Weighted Anderson clusters for a spin-½ Heisenberg strip with five sites, one triangle and one pentagon per cell

Each cell n ∈ ℤ has spins aₙ, bₙ, cₙ, dₙ and fₙ of length ½ (ħ = 1), and

H = Σₙ [1.5 (aₙ·bₙ + fₙ·aₙ₊₁ + aₙ·cₙ + cₙ·aₙ₊₁) + bₙ·dₙ + dₙ·fₙ + bₙ·fₙ].

Bound the ground-state energy per cell, e, by sharing each coupling among its copies in a finite cluster, equally and then optimally.

Gaps come from the printed, rounded bounds.

If the translates of K add up to H, then e is at least K's lowest level. All bounds are verified and rounded outwards. On the consecutive sites a₁, b₁, c₁, d₁, f₁, a₂ (written a₁…a₂), equal shares give

K = (3/2) (a₁·b₁ + f₁·a₂ + a₁·c₁ + c₁·a₂) + b₁·d₁ + d₁·f₁ + b₁·f₁.

The sectors of K begin at −3.568 for total spin 0 (5 multiplets), −2.792 for 1 (9), −0.554 for 2 (5) and 2.25 for 3 (1). The lowest is a root of 32λ³ + 120λ² − 12λ − 117. So e ≥ −3.568.

On b₁…d₂, equal shares give

K = (3/2) (a₂·b₂ + f₁·a₂ + a₂·c₂ + c₁·a₂) + (1/2) (b₁·d₁ + b₂·d₂) + d₁·f₁ + b₁·f₁.

The sectors of K begin at −3.266 for total spin 0 (14 multiplets), −3.135 for 1 (28), −2.752 for 2 (20), −1.600 for 3 (7) and 2.25 for 4 (1). So e ≥ −3.266.

The lowest multiplet has ⟨b₁·d₁⟩ = 0.25 and ⟨b₂·d₂⟩ = −0.59. To first order, moving part of a positive coupling to a copy with a higher mean raises the level. Optimizing and rounding gives

K = 1.5 a₂·b₂ + 1.5 f₁·a₂ + 1.5 a₂·c₂ + 1.5 c₁·a₂ + 0.9 b₁·d₁ + 0.1 b₂·d₂ + d₁·f₁ + b₁·f₁.

The sectors of K begin at −2.953 for total spin 0, −2.9653 for 1, −2.903 for 2, −1.589 for 3 and 2.25 for 4. So e ≥ −2.966. This cluster's −2.962 in the table below uses the shares before rounding.

Matrix-product states of bond dimension χ give e ≤ −2.558 (χ = 2), −2.798 (χ = 4), −2.812 (χ = 8) and −2.813 (χ = 16 to 48). For 13 of the 33 clusters tried, picked by their results, the table has the lower bound with equal shares, that level's total spin, and the bound with optimized shares. A gap is the distance to −2.813 as a fraction of |e| ≈ 2.813.

cluster | spins | states | equal shares | total spin | gap | optimized | gap | time
a₁…a₂ | 6 | 64 | −3.568 | 0 | 27% | −3.568 | 27% | 0.02 s
b₁…c₂ | 7 | 128 | −3 | 3/2 | 6.6% | −3 | 6.6% | 0.02 s
a₁…c₂ | 8 | 256 | −3.072 | 1 | 9.2% | −2.963 | 5.3% | 0.06 s
b₁…d₂ | 8 | 256 | −3.266 | 0 | 16% | −2.962 | 5.3% | 0.03 s
c₁…f₂ | 8 | 256 | −3.266 | 0 | 16% | −2.962 | 5.3% | 0.03 s
d₁…a₃ | 8 | 256 | −3.409 | 0 | 21% | −3.348 | 19% | 0.06 s
f₁…b₃ | 8 | 256 | −3.138 | 1 | 12% | −3.136 | 11% | 0.04 s
b₁…f₂ | 9 | 512 | −3 | 3/2 | 6.6% | −2.925 | 4.0% | 0.04 s
a₁…f₂ | 10 | 1024 | −3.101 | 1 | 10% | −2.904 | 3.2% | 0.2 s
c₁…c₃ | 11 | 2048 | −3.162 | 3/2 | 12% | −2.878 | 2.3% | 0.3 s
b₁…c₃ | 12 | 4096 | −2.911 | 2 | 3.5% | −2.860 | 1.7% | 0.5 s
b₁…d₃ | 13 | 8192 | −3.019 | ½ | 7.3% | −2.856 | 1.5% | 1 s
b₁…f₃ | 14 | 16384 | −2.921 | 2 | 3.8% | −2.845 | 1.1% | 3 s

So −2.845 ≤ e ≤ −2.813. The lower bound comes from the row b₁…f₃, whose shares are listed below. Optimized, a₁…f₂ already beats the −2.911 of twelve spins with equal shares. The cluster d₁…a₃, which cuts c₁·a₂, b₁·d₁, b₁·f₁ on the left and a₃·b₃, a₃·c₃ on the right, leaves an optimized gap of 0.535, which is 3.6 times the 0.149 of b₁…d₂, which cuts a₁·b₁, a₁·c₁ on the left and c₂·a₃, d₂·f₂, b₂·f₂ on the right. On c₁…c₃ optimizing gains 0.284. With the rest kept equal, reweighting aₙ·bₙ, fₙ·aₙ₊₁, aₙ·cₙ and cₙ·aₙ₊₁ alone recovers 37% of the unrounded gain; dₙ·fₙ alone, 95% (separate gains need not add up).

On b₁…f₃, the rounded shares below, listed from left to right, prove e ≥ −2.845. At the optimum, some state of the lowest level gives all copies of a term one mean. The means are uncertified.

term | copies' means at equal shares | new shares | common mean at the optimum | trial state
aₙ·bₙ | −0.35, −0.39 | 0.73, 0.77 | −0.356 | −0.362
fₙ·aₙ₊₁ | −0.39, −0.35 | 0.76, 0.74 | −0.356 | −0.362
aₙ·cₙ | −0.33, −0.39 | 0.85, 0.65 | −0.359 | −0.342
cₙ·aₙ₊₁ | −0.39, −0.33 | 0.64, 0.86 | −0.359 | −0.342
bₙ·dₙ | −0.75, −0.44, 0.00 | 0.19, 0.5, 0.31 | −0.448 | −0.448
dₙ·fₙ | 0.00, −0.44, −0.75 | 0.31, 0.5, 0.19 | −0.448 | −0.448
bₙ·fₙ | 0.00, 0.21, 0.00 | 0.2, 0.6, 0.2 | 0.195 | 0.197

Periodic rings have the uncertified energies per cell −2.8519 for 2 cells (below [−2.845, −2.813]) and −2.8203 for 3 (inside).

With coupling J on bₙ·dₙ, dₙ·fₙ and bₙ·fₙ, the cluster b₁…d₂ has these rounded best shares. The upper bounds use χ ≤ 16.

J | equal-share bound | shares of bₙ·dₙ | e ≥ | e ≤
0.25 | −2.475 | 0.2, 0.05 | −2.423 | −2.320
0.5 | −2.727 | 0.42, 0.08 | −2.602 | −2.474
1.5 | −3.833 | 1.4, 0.1 | −3.341 | −3.169
2 | −4.415 | 1.9, 0.1 | −3.716 | −3.531